C–D stretches of diiodomethane, deuterated, with 2 quanta

In diiodomethane (SMILES ICI), take 2 C–D bonds that share their C atom (with D in place of H), and no other motion. With Δrᵢ a bond's extension and Morse parameters a = 1.95 Å⁻¹, let xᵢ = aᵢΔrᵢ ∈ ℝ, pᵢ = −i∂/∂xᵢ and yᵢ = 1 − exp(−xᵢ). Masses, angles and B3LYP/def2-SVP force constants, rounded, give in cm⁻¹

H = 37.2(p₁² + p₂²) − 3.94p₁p₂ + 37000(y₁² + y₂²) − 50y₁y₂.

With eigenvalues E₀ ≤ E₁ ≤ … counted by multiplicity, enclose the cluster E₃ to E₅, in which the bonds share 2 quanta. All claims are about this model, not about experiment.

Bounds, including derived ones and the highest Ritz value, are rounded outwards (lower ones down, upper ones up), and the fraction paid for each cross term is rounded up. Percentages come from the printed numbers.

Uncoupled, the Morse levels are 2346.402(v + ½) − 37.2(v + ½)². In products of those states the cluster's diagonal energies are 6797.3 for |20⟩, |02⟩; 6871.7 for |11⟩. Moving one quantum gives elements such as ⟨20|H|11⟩ = −82.6; for harmonic bonds 1 and 2 with a single quantum it would be −1.97·31.54 − 25/31.54 = −62.9, where 31.54 is √(37000/37.2). The eigenvalues of this block are the usual local-mode estimate, and are not bounds.

To count levels, pay for each cross term out of its two squares (2|ab| ≤ a² + b²). That leaves 0.947 of the pᵢ² terms and 0.999 of the yᵢ² terms, so H is at least a sum of Morse oscillators with levels 2282.233(v + ½) − 35.2284(v + ½)². It gives E₃ ≥ 6617.7, which is 90.5 too low. But it has just 6 states with at most 2 quanta, and the lowest of the others, |03⟩, proves E₆ ≥ 8688.5.

That is 1731 above the highest Ritz value in those 6 products, 6957.01, so Temple's inequality, with that Ritz vector's variance, gives E₅ ≥ 6949.99. For the other levels it would divide by spacings inside the cluster. Lehmann's method needs only the outer gap: if (H − λ)(H − 8688.5) is negative on a j-dimensional space, then E_(6−j) > λ. The table gives the distance between Lehmann's and Ritz's bounds before rounding (but with their floating-point margins), for three levels and for the widest in the cluster, which is also given relative to the cluster's spread of 246.

quanta in the basis | functions | E₀ | E₃ | E₅ | widest | widest/spread | time
≤ 2 | 6 | 0.036 | 6.1 | 7.0 | 7.0 | 2.8% | 20 ms
≤ 4 | 15 | 0.00012 | 0.86 | 0.28 | 0.86 | 0.35% | 20 ms
≤ 6 | 28 | 1.6×10⁻⁶ | 0.0038 | 0.0041 | 0.0043 | 0.0017% | 20 ms
≤ 8 | 45 | 6.7×10⁻⁸ | 8.1×10⁻⁵ | 7.2×10⁻⁵ | 8.9×10⁻⁵ | 3.6×10⁻⁵% | 30 ms

The best enclosures are 2327.00353 ≤ E₀ ≤ 2327.00354 and the following. The last column is the Ritz state's weight on products with all quanta in one bond, uncertified.

level | enclosure | block's eigenvalue | which is | weight
E₃ | [6708.19749, 6708.19758] | 6710.63 | too high | 0.65
E₄ | [6796.80481, 6796.80491] | 6799.24 | too high | 1.00
E₅ | [6954.21055, 6954.21063] | 6956.51 | too high | 0.35

The same calculation encloses the lower clusters. The lowest 2 levels of a cluster span [119.96, 119.97] with 1 quantum and [88.607, 88.608] with 2. So for these C–D bonds the span provably shrinks from 1 to 2 quanta.

Gaps and ratios use the printed bounds unless stated. Intermediate decimals and uncertified values are each rounded from full precision.